Proving Temple's hypothesis for ¹A′, ³A′ and ³A″ in He₂H³⁺ (isosceles triangle with apex angle 90°, R = 0.8 bohr)

Two electrons move in the continuum around fixed nuclei: He(1) and H are each a distance R from He(2), at an angle of 90°, where R = 0.8. In atomic units Ĥ = h₁ + h₂ + 1/r₁₂, with h = −∇²/2 − 2/r_He(1) − 2/r_He(2) − 1/r_H. Energies omit the nuclear repulsion, 2/0.8 + 4/0.8 + 2/1.131 ≈ 9.268. The point group is Cs, with He(1) at (0.51, 0, 0), He(2) at (−0.25, −0.25, 0) and H at (−0.51, 0.51, 0). In each of the sectors ¹A′ (totally symmetric), ³A′ and ³A″ (transforming like z), the levels are E₀ ≤ E₁ ≤ …, with each multiplet counted once. How much repulsion must a bound on E₁ keep for Temple's inequality to bound E₀?

Bounds are rounded outwards (lower ones and ρ down, upper ones up). Gaps and widths come from the printed numbers, and the gaps are rounded up.

For a normalized ψ of K symmetrized correlated Gaussians, λ = ⟨Ĥ⟩ is an upper bound and r = (Ĥ − λ)ψ is the residual. If λ < ρ ≤ E₁, then (Ĥ − E₀)(Ĥ − ρ) ≥ 0, which gives Temple's E₀ ≥ λ − ‖r‖²/(ρ − λ). Even with half its kinetic energy, h is certified to stay above −8.3. So with T the electrons' kinetic energy and any s > 0, Ĥ + c ≥ (T + s)/2 for c = 16.6 + s/2. Dividing the product by Ĥ + c discounts the residual's short wavelengths, and gives the weighted bound E₀ ≥ λ − μ(ρ + c)/(ρ − λ) for a certified μ ≥ 2⟨r|(T + s)⁻¹|r⟩. Both norms are rounded up far enough to cover the rounding of λ.

The states of h below −0.98 are counted by the eigenvalues above 1 of its Birman–Schwinger kernel. Expanding that in 1518 Sturmians, with a bound on the rest, shows that eigenvalue number 15 is at most 0.923, so there are only 14: 10×a′ + 4×a″. Gaussian orbitals |i⟩ approximate those, and 8×a′ + 3×a″ more, marked °, allow for correlation. Bounds on their residuals prove h ≥ Σ eᵢ|i⟩⟨i| − 0.98(1 − P), where P projects on all 25. These are the main ones used below, with their radius about the centre of charge, their mean inverse distance from each kind of centre (which shows where they sit) and their e:

orbital | √⟨r²⟩ | ⟨1/r_He(1)⟩ | ⟨1/r_He(2)⟩ | ⟨1/r_H⟩ | e
1a′ | 0.687 | 1.80 | 2.03 | 1.22 | −5.999
2a′ | 1.03 | 1.63 | 1.35 | 1.08 | −3.507
3a′ | 1.23 | 0.91 | 1.10 | 1.24 | −2.864
1a″ | 1.36 | 0.88 | 0.92 | 0.80 | −2.534
4a′ | 1.9 | 0.71 | 0.78 | 0.61 | −2.111
5a′ | 2.3 | 0.65 | 0.61 | 0.60 | −1.504
7a′ | 2.4 | 0.58 | 0.55 | 0.51 | −1.409
2a″ | 2.3 | 0.56 | 0.54 | 0.54 | −1.383
3a″ | 2.4 | 0.51 | 0.52 | 0.51 | −1.332
9a′ | 2.9 | 0.45 | 0.50 | 0.52 | −1.293
4a″ | 3.1 | 0.44 | 0.45 | 0.42 | −1.211
11a′° | 2.3 | 1.35 | 0.95 | 0.75 | −0.614
12a′° | 2.3 | 1.13 | 0.76 | 1.20 | −0.497
16a′° | 2.1 | 1.23 | 1.33 | 0.81 | −0.055

Without repulsion a configuration has its bare energy, the sum of its e. A state with an electron outside P is only known to lie above −5.999 − 0.98 = −6.979, a ceiling on every bound from these orbitals. Bazley's projection restores part of the repulsion: by Cauchy–Schwarz, 1/r₁₂ is at least the operator that is (Q r₁₂ Q)⁻¹ on a set Q of configurations and 0 elsewhere, so that replacement lowers every level. A bound is set either by an eigenvalue of the matrix inside Q or by something left outside. Q starts from the lowest two configurations. Each later step adds the lowest one outside if that holds the bound down, and otherwise the one that gains most at that step. The first few give a certificate: with their bare energies D on a diagonal and a rounded matrix M ≥ Q r₁₂ Q, completing squares in D + M⁻¹ − x leaves as many negative ones as there are eigenvalues below x. That is done with the exact M⁻¹ and shown rounded, without terms under 0.0005, and rounding M and x can leave it a little below the table's row for the same configurations. The conclusions use each table's last row, and not these short certificates. Each table also shows how far below λ the two bounds on E₀ fall with that ρ, rounded up.

¹A′ has 18·19/2 (a′⊗a′) + 7·8/2 (a″⊗a″) = 199 configurations. With K = 256 (54 s), λ = −10.6008772, ‖r‖² = 0.158, s = 5, c = 19.1 and μ = 8.66×10⁻⁶.

added to Q | its bare energy | ρ set by | ρ | ρ − λ | Temple gap | weighted gap
nothing |  | 1a′ 2a′ | −9.506 | 1.0948772 | 0.145 | 0.0000759
(1a′)² | −5.999 − 5.999 = −11.998 | 1a′ 2a′ | −9.506 | 1.0948772 | 0.145 | 0.0000759
1a′ 2a′ | −5.999 − 3.507 = −9.506 | 1a′ 3a′ | −8.863 | 1.7378772 | 0.0910 | 0.0000511
1a′ 3a′ | −5.999 − 2.864 = −8.863 | Q's matrix | −8.462 | 2.1388772 | 0.0739 | 0.0000431
1a′ 5a′ | −5.999 − 1.504 = −7.503 | Q's matrix | −8.445 | 2.1558772 | 0.0733 | 0.0000429
1a′ 11a′° | −5.999 − 0.614 = −6.613 | Q's matrix | −8.431 | 2.1698772 | 0.0729 | 0.0000426
1a′ 7a′ | −5.999 − 1.409 = −7.408 | Q's matrix | −8.417 | 2.1838772 | 0.0724 | 0.0000424
all 199 |  | Q's matrix | −8.303 | 2.2978772 | 0.0688 | 0.0000407

Dropping the repulsion already gives ρ > λ. For the first three, with x = −8.463:

rows of M | rows of M⁻¹, to four decimals | diagonal of D + M⁻¹ − x
0.879  0.000  −0.069 | 1.1428  −0.0025  0.0652 | −2.3922
0.000  0.957  0.036 | −0.0025  1.0461  −0.0313 | 0.0031
−0.069  0.036  1.210 | 0.0652  −0.0313  0.8311 | 0.4311

The quadratic form is about −2.392(v₁ + 0.001v₂ − 0.027v₃)² + 0.433(v₃ − 0.072v₂)² + 0.0008v₂². Outside Q nothing is below 1a′ 4a′ at −8.110, so E₁ ≥ −8.463, against the table's −8.462.

³A′ has 18·17/2 (a′⊗a′) + 7·6/2 (a″⊗a″) = 174 configurations. With K = 256 (54 s), λ = −8.639392, ‖r‖² = 0.217, s = 5, c = 19.1 and μ = 2.06×10⁻⁵.

added to Q | its bare energy | ρ set by | ρ | ρ − λ | Temple gap | weighted gap
nothing |  | 1a′ 3a′ | −8.863 | −0.223608 | no bound | no bound
1a′ 2a′ | −5.999 − 3.507 = −9.506 | Q's matrix | −8.736 | −0.096608 | no bound | no bound
1a′ 3a′ | −5.999 − 2.864 = −8.863 | Q's matrix | −8.157 | 0.482392 | 0.450 | 0.000468
1a′ 9a′ | −5.999 − 1.293 = −7.292 | Q's matrix | −8.146 | 0.493392 | 0.440 | 0.000458
3a′ 4a′ | −2.864 − 2.111 = −4.975 | Q's matrix | −8.136 | 0.503392 | 0.432 | 0.000449
1a′ 12a′° | −5.999 − 0.497 = −6.496 | Q's matrix | −8.130 | 0.509392 | 0.426 | 0.000444
3a′ 16a′° | −2.864 − 0.055 = −2.919 | Q's matrix | −8.126 | 0.513392 | 0.423 | 0.000441
all 174 |  | Q's matrix | −8.083 | 0.556392 | 0.391 | 0.000408

In this order it takes two configurations to lift ρ above λ. For the first three, with x = −8.147:

rows of M | rows of M⁻¹, to four decimals | diagonal of D + M⁻¹ − x
1.299  −0.021  0.007 | 0.7700  0.0113  −0.0007 | −0.5890
−0.021  1.418  −0.301 | 0.0113  0.7219  0.0777 | 0.0059
0.007  −0.301  2.797 | −0.0007  0.0777  0.3659 | 1.2209

The quadratic form is about 1.221(v₃ − 0.001v₁ + 0.064v₂)² − 0.589(v₁ − 0.019v₂)² + 0.0011v₂². Outside Q nothing is below 1a′ 4a′ at −8.110, so E₁ ≥ −8.147, against the table's −8.146.

³A″ has 18·7 (a′⊗a″) = 126 configurations. With K = 256 (82 s), λ = −7.782679, ‖r‖² = 0.196, s = 5, c = 19.1 and μ = 3.04×10⁻⁵.

added to Q | its bare energy | ρ set by | ρ | ρ − λ | Temple gap | weighted gap
nothing |  | 1a′ 2a″ | −7.382 | 0.400679 | 0.490 | 0.000890
1a′ 1a″ | −5.999 − 2.534 = −8.533 | 1a′ 2a″ | −7.382 | 0.400679 | 0.490 | 0.000890
1a′ 2a″ | −5.999 − 1.383 = −7.382 | 1a′ 3a″ | −7.331 | 0.451679 | 0.434 | 0.000793
1a′ 3a″ | −5.999 − 1.332 = −7.331 | 1a′ 4a″ | −7.210 | 0.572679 | 0.343 | 0.000632
1a′ 4a″ | −5.999 − 1.211 = −7.210 | ceiling | −6.979 | 0.803679 | 0.244 | 0.000459

Dropping the repulsion already gives ρ > λ. For the first three, with x = −6.931:

rows of M | rows of M⁻¹, to four decimals | diagonal of D + M⁻¹ − x
1.492  −0.020  −0.043 | 0.6707  0.0060  0.0125 | −0.9313
−0.020  2.213  0.007 | 0.0060  0.4519  −0.0013 | 0.0009
−0.043  0.007  2.307 | 0.0125  −0.0013  0.4337 | 0.0337

The quadratic form is about −0.931(v₁ − 0.006v₂ − 0.013v₃)² + 0.0339(v₃ − 0.035v₂)² + 0.0009v₂². Outside Q nothing is below 1a′ 4a″ at −7.210, so E₁ ≥ −7.21.

Below, E₀ is enclosed by λ and the smallest gap. Separate Ritz calculations bound E₁ from above. The width of E₀'s enclosure is given relative to the ionization energy (the ion's ground energy, from a separate trial function, less this level's upper bound: −5.998 + 10.600 = 4.602 for ¹A′, −5.998 + 8.639 = 2.641 for ³A′, −5.998 + 7.782 = 1.784 for ³A″).

sector | leading configurations of E₀ → E₁ (uncertified) | E₀ | width | E₁ | E₁ − E₀
¹A′ | (1a′)² (98%) → 1a′ 2a′ (93%) | [−10.6009179, −10.6008772] | 0.00088% | [−8.303, −8.220] | [2.297, 2.381]
³A′ | 1a′ 2a′ (99%) → 1a′ 3a′ (98%) | [−8.639800, −8.639392] | 0.015% | [−8.083, −8.069] | [0.556, 0.571]
³A″ | 1a′ 1a″ (97%) → not identified | [−7.783138, −7.782679] | 0.026% | [−6.979, −6.864] | [0.803, 0.920]

The second Ritz value of ψ's Gaussians, −8.034 in ³A′ and −6.806 in ³A″, is above E₁ and would be a false ρ. The lowest triplet is ³A′, as the same methods give ³A″ ≥ −7.783138.